A negative trion: a moment bootstrap for the energy, and which identities to add

Particles 1, 2 and 3 move with masses 1, 1 and 0.5 and charges −1, −1 and 1, and their centre of mass is at rest. The distances of 1 and 2 from 3 are a and b, and from each other u. Throughout, ∇² stands for Σ∇ᵢ²/mᵢ and ∇f·∇g for Σ∇ᵢf·∇ᵢg/mᵢ, summed over the moving particles. E is the ground-state energy. In units with ħ = 1, in which the Coulomb energy of unit charges at unit distance is 1,
  H = −∇²/2 + V, with V = −1/a − 1/b + 1/u.
A large variational calculation gives E ≈ −0.176344 (computed), and the continuum starts at −1/6. The task is to prove a lower bound without a basis set.

Use Hylleraas's coordinates s = a + b, t = a − b and u. Let p = ab, and let c = (a² + b² − u²)/(2ab) be the cosine of the angle at 3. So V = 1/u − s/p, and the configurations are |t| ≤ u ≤ s. The lowest state is unique and has no nodes, so it is a function of s, t and u that is even in t. With Δ = ∇²,
  |∇s|² = 6 + 4c, |∇t|² = 6 − 4c, |∇u|² = 2, ∇s·∇t = 0, ∇s·∇u = s(1 − c)/u, ∇t·∇u = t(1 + c)/u, Δs = 6s/p, Δt = −6t/p, Δu = 4/u.

Let ψ be the lowest state, ⟨X⟩ the mean of X with weight |ψ|², and g = ∇ ln ψ. For any function f, ⟨f(H − E)⟩ = 0, which after integrating by parts reads
  ⟨f|g|²/2 + f(V − E) − Δf/4⟩ = 0.
For any vector field Y, integrating by parts gives
  ⟨Y·g + div Y/2⟩ = 0,
where div(h∇v) = ∇h·∇v + hΔv. Here Y and ∇f must stay bounded near the charges, have no jumps, and grow at most like a power, so that no boundary term is left. The bootstrap keeps a few of these identities, forgets that they come from a wave function, and allows any probability distribution of the configuration and of g that satisfies them. The bound is the lowest energy of any allowed distribution. An identity that this distribution already satisfies can't improve it alone. One that it violates may not either, if other distributions tie with it. To prove a bound, add the identities with multipliers, so that f and Y become sums, and κ multiplies the virial theorem, ⟨|g|²/2 − V′/2⟩ = 0, where V′ is the derivative of V with respect to a dilation, which multiplies each term by its degree in length. Completing the square in g gives
  ⟨f(V − E) − κV′/2 − Δf/4 + div Y/2 − |Y|²/(2(f + κ))⟩ ≤ 0, provided that f ≥ 0 and f + κ ≥ 0.
So if the function in these brackets is nowhere negative with E₀ in place of E, then (E − E₀)⟨f⟩ ≥ 0, and E ≥ E₀. “Proved” means that this was verified rigorously for all configurations by Bernstein subdivision. Proved bounds are rounded down, and the gaps and their percentages come from the bounds and E as printed. Limits are for ε → 0⁺, and a vanishing probability can still add to a mean that is large there. The distributions are rounded, so they meet even the kept identities only to within about 3% of their terms.

Each round scans a list of 25 simple identities for single additions, taking each f with its matching Y. It also looks for groups, by adding all the identities up to some degree and, if they gain, dropping the least useful in turn. It sets aside additions that gain too little, are numerically doubtful, or would bring more than 8 new identities or 20 in all. Of the rest it keeps the one with the largest estimate of ln(old gap/new gap)/(n + 1), even if another has a better bound. Here n is the number of identities added, and the gap is to the computed E. Any other additions shown are picked afterwards, and only if their bounds are worse and don't nearly tie. The tests on the distributions also come afterwards, and play no part in the choice.

Start with (1) and (2):
  (1) f = 1: ⟨|g|²⟩/2 + ⟨1/u⟩ − ⟨s/p⟩ − E = 0.
  (2) Y = ∇s: ⟨∇s·g⟩ + 3⟨s/p⟩ = 0.
With f = 1 and Y = 0.334∇s, E ≥ −0.56 is proved, which leaves a gap of 0.38 to the computed E.
The allowed distribution with the lowest energy is about this one (computed), which no wave function has:
  probability 1 at s = 2/ε, t = 1/ε, u = 1/ε (both far away, in line on the same side of 3), with g = −0.334∇s
  probability 0.56ε at s = 10 + ε, t = 10, u = 10 (particle 2 at 3, in line on the same side of 3), with g = −0.334∇s

Round 1. Some of the candidate identities, tested on this distribution with E = −0.56:
  (3) f = u: ⟨u|g|²⟩/2 − ⟨1/u⟩ + 1 − ⟨su/p⟩ − E⟨u⟩ = 0.
    Here the left side tends to +∞.
  (4) Y = u∇s: ⟨u∇s·g⟩ + ⟨s(1 − c)/u⟩/2 + 3⟨su/p⟩ = 0.
    Here the left side tends to −∞.
  (5) Y = u∇u: ⟨u∇u·g⟩ + 3 = 0.
    Here the left side is 0 + 3.00 ≈ 3.00.
  (6) Y = t∇t: ⟨t∇t·g⟩ + 3 − 3⟨t²/p⟩ − 2⟨c⟩ = 0.
    Here the left side is 0 + 3.0 − 37.6 − 2.0 ≈ −36.6.
  (7) Y = ∇u: ⟨∇u·g⟩ + 2⟨1/u⟩ = 0.
    Here the left side is 0 + 0 ≈ 0.00.
  (8) The virial theorem, from ⟨[H, G]⟩ = 0 for the generator G of dilations: ⟨|g|²⟩/2 + ⟨1/u⟩/2 − ⟨s/p⟩/2 = 0.
    Here the left side is 0.558 + 0 − 0.560 ≈ −0.002.
Adding identities to those kept so far would give (computed):
  (3), (4), (5) and (6): E ≥ −0.20
  (7): no gain (meaning under about 1% of what is left to gain)
  (8): no gain
Keep (3), (4), (5) and (6). Leaving one of them out would give, for example (computed):
  (3), (4) and (6) alone: E ≥ −0.21
With f = 1 + 0.53u and Y = (0.38 + 0.1u)∇s − 0.08t∇t + 0.05u∇u, E ≥ −0.198 is proved, which leaves a gap of 0.022.
The allowed distribution with the lowest energy is about this one (computed), which no wave function has:
  probability 1 at s = 11, t = 6, u = 8.5 (82° apart as seen from 3), with g = −0.223∇s + 0.0872∇t − 0.0772∇u
  probability 1.4ε at s = 1.2/ε, t = 0, u = 0.2/ε (both far away, 19° apart as seen from 3), with g = −0.189∇s − 0.0943∇u
  probability 0.021ε² at s = 1/ε² + 1/ε, t = 1/ε², u = 1/ε² + 1/ε (both far away, in line on opposite sides of 3), with g = −0.189∇s + 0.151∇t − 0.0943∇u

Round 2. Some of the candidate identities, tested on this distribution with E = −0.198:
  (9) f = s²: ⟨s²|g|²⟩/2 − 3 + ⟨s²/u⟩ − 3⟨s²/p⟩ − 2⟨c⟩ − ⟨s³/p⟩ − E⟨s²⟩ = 0.
    Here the left side tends to +∞.
  (10) Y = s²∇s: ⟨s²∇s·g⟩ + 6⟨s⟩ + 3⟨s³/p⟩ + 4⟨sc⟩ = 0.
    Here the left side tends to −∞.
  (7) as above.
    Here the left side is −0.330 + 0.235 ≈ −0.095.
  (11) Y = s∇s: ⟨s∇s·g⟩ + 3 + 3⟨s²/p⟩ + 2⟨c⟩ = 0.
    Here the left side is −20.3 + 3.0 + 17.1 + 0.3 ≈ 0.1.
  (12) Y = tu∇t: ⟨tu∇t·g⟩ + ⟨t²(1 + c)/u⟩/2 + ⟨u(3 − 2c)⟩ − 3⟨t²u/p⟩ = 0.
    Here the left side tends to +∞.
  (13) f = t²: ⟨t²|g|²⟩/2 + ⟨2c − 3⟩ + ⟨t²/u⟩ + 3⟨t²/p⟩ − ⟨st²/p⟩ − E⟨t²⟩ = 0.
    Here the left side tends to +∞.
  (14) Y = t²∇s: ⟨t²∇s·g⟩ + 3⟨st²/p⟩ = 0.
    Here the left side tends to −∞.
  (15) Y = su∇s: ⟨su∇s·g⟩ + ⟨s²(1 − c)/u⟩/2 + ⟨u(3 + 2c)⟩ + 3⟨s²u/p⟩ = 0.
    Here the left side tends to −∞.
  (16) f = su: ⟨su|g|²⟩/2 + ⟨s(c − 3)/u⟩/2 + ⟨s⟩ − 3⟨su/p⟩/2 − ⟨s²u/p⟩ − E⟨su⟩ = 0.
    Here the left side tends to +∞.
  (17) f = s: ⟨s|g|²⟩/2 + ⟨s/u⟩ − 3⟨s/p⟩/2 − ⟨s²/p⟩ − E⟨s⟩ = 0.
    Here the left side is 2.57 + 1.29 − 0.78 − 5.69 + 2.51 ≈ −0.10.
  (8) as above.
    Here the left side is 0.204 + 0.059 − 0.259 ≈ 0.004.
Adding identities to those kept so far would give (computed):
  (9) and (10): no gain
  (7): E ≥ −0.1948
  (7), (9), (11), (12), (13), (14), (15) and (16): E ≥ −0.1833
  (11) and (17): no gain
  (8): no gain
Keep (7), (9), (11), (12), (13), (14), (15) and (16). Leaving one of them out would give, for example (computed):
  (7), (9), (11), (12), (13), (14) and (15) alone: E ≥ −0.1848
  (7), (9), (11), (12), (13), (14) and (16) alone: E ≥ −0.1855
With f = 1 + 0.324u + 0.0016s² + 0.003su + 0.0123t² and Y = (0.337 + 0.0146s + 0.047u + 0.0007su + 0.0023t²)∇s + (−0.037t − 0.00264tu)∇t + (0.07u − 0.33)∇u, E ≥ −0.1836 is proved, which leaves a gap of 0.0073.

Round 3. Some of the candidate identities:
  (18) Y = s∇u: ⟨s∇u·g⟩ + ⟨s(5 − c)/u⟩/2 = 0.
  (19) Y = st∇t: ⟨st∇t·g⟩ + ⟨s(3 − 2c)⟩ − 3⟨st²/p⟩ = 0.
  (20) Y = su∇u: ⟨su∇u·g⟩ + ⟨s(7 − c)⟩/2 = 0.
Adding identities to those kept so far would give (computed):
  (8), (17) and (18): E ≥ −0.1817
  (19): E ≥ −0.1831
  (20): E ≥ −0.1829
  (8): E ≥ −0.1824
Keep (8), (17) and (18). Leaving one of them out would give, for example (computed):
  (8) and (17) alone: E ≥ −0.1823
  (17) and (18) alone: E ≥ −0.1824
With f = 1 + 0.05s + 0.388u + 0.001s² + 0.006su + 0.0167t², Y = (0.5024 + 0.0226s + 0.0608u + 0.0014su + 0.0028t²)∇s + (−0.05t − 0.0037tu)∇t + (−0.5 − 0.02s + 0.1236u)∇u and κ = 0.8, E ≥ −0.182 is proved, which leaves a gap of 0.0057.
One more round was tried, but did not end in a better proved bound.

With 17 identities, the gap is 1.5% of the first one, and 58% of the binding energy.